13 repelling beads joined by 20 springs

Classical beads a to m move in three dimensions. Each of the springs ab, aj, am, bc, bh, bl, cd, cg, cl, de, dm, ef, fg, fk, gh, gl, hi, hl, ij, ik has the energy r²/2, and each of the 78 pairs of beads adds 1/r, r being their distance. Springs can cross. Enclose the lowest energy E₀.

Bounds are rounded outwards (lower ones down, upper ones up), the best c down, and energies in other dimensions up. Gaps come from the printed bounds.

For any w > 0, 1/r ≥ m(w) − wr²/2 with m = (3/2)w^(1/3), and equality at w = 1/r³. Giving each pair a weight w leaves Σ m(w) plus a quadratic form in the positions, with the matrix Ω = L − L(w), where L is the springs' graph Laplacian and L(w) that of the weights. So Ω ⪰ 0 proves E₀ ≥ Σ m(w).

Equal weights. The degrees are 3, 4, 4, 3, 2, 3, 4, 4, 3, 2, 2, 4, 2, and det(λ − L) = λ(λ − 2)(λ² − 9λ + 17)(λ³ − 9λ² + 23λ − 14)²(λ³ − 11λ² + 35λ − 26). Its lowest nonzero root, 0.8851, must cover the eigenvalue 13w of L(w), so w = 0.06808 (rounded down) and E₀ ≥ 47.77.

Paths. There are 20, 30, 24, 4 pairs at graph distances D = 1, 2, 3, 4. Try w = c/D³. By Cauchy–Schwarz a pair's r² is at most D times the sum of r² along a shortest path, so it loads each spring there by c/D², shared equally among such paths. The loads, divided by c, are
ab cd fg hi: 1 + 5/4 + 4/9 + (3/5)/16 = 2.7319
aj am de dm ef fk ij ik: 1 + 3/4 + (9/2)/9 + (7/5)/16 = 2.3375
bc bh cg gh: 1 + (8/3)/4 + (10/3)/9 + (2/5)/16 = 2.062
bl cl gl hl: 1 + (4/3)/4 + (5/3)/9 + (1/5)/16 = 1.531
Loads up to 1 keep Ω ⪰ 0, so c ≈ 0.3660. The unrounded c gives m ≈ 1.0730, 0.5365, 0.3577, 0.2683 and E₀ ≥ 47.21. Testing Ω directly allows c = 0.5242, for 53.21.

Free weights. E is convex in the Gram matrix of the beads, so its minimum in 12 dimensions is easy to find, and its unrounded distances give the best w, here rounded down.
pairs | D | r | w | m
ab cd fg hi | 1 | 1.499 | 0.296 | 0.99967
aj am de dm ef fk ij ik | 1 | 1.430 | 0.342 | 1.04898
bc bh cg gh | 1 | 1.269 | 0.489 | 1.18176
bl cl gl hl | 1 | 1.124 | 0.704 | 1.33439
ac ah bd bi cf dg fh gi | 2 | 2.289 | 0.0833 | 0.65510
ad ai df fi | 2 | 2.360 | 0.0761 | 0.63565
al dl fl il | 2 | 2.576 | 0.0584 | 0.58196
bg ch | 2 | 1.794 | 0.173 | 0.83581
bj bm ce cm eg gk hj hk | 2 | 2.197 | 0.0943 | 0.68275
ek em jk jm | 2 | 2.650 | 0.0537 | 0.56591
ae ak dj dk ei fj fm im | 3 | 3.300 | 0.0278 | 0.45440
ag bf ci dh | 3 | 2.870 | 0.0423 | 0.52264
be bk cj ck eh gj gm hm | 3 | 3.095 | 0.0337 | 0.48451
el jl kl lm | 3 | 3.026 | 0.036 | 0.49529
af di | 4 | 3.337 | 0.0269 | 0.44944
ej km | 4 | 3.748 | 0.0189 | 0.39956
Ω has the diagonal 1.518, 1.384, 1.384, 1.518, 0.842, 1.518, 1.384, 1.384, 1.518, 0.842, 0.842, 0.806, 0.842, and exact elimination finds only the positive pivots 1.52, 1.06, 1.17, 1.13, 0.510, 0.777, 0.668, 0.980, 1.03, 0.003, 0.001, 0.001. So E₀ ≥ 55.244. Weights of 14 digits (0.02 s) give 55.260259, and with the best of 150 descents in 3D,
55.260259 ≤ E₀ ≤ 55.260260.

Relative to the upper bound, the gap is 14% with equal weights, 15% with paths, 3.7% with the best c and under 0.0001% with free weights. The relaxed optimum spans 3 dimensions (numerically), with Σx² = 14.2, 14.2, 8.86 along its principal axes. The best energies found in 1D (79.8537) and in 2D (57.0136) obey the same bound.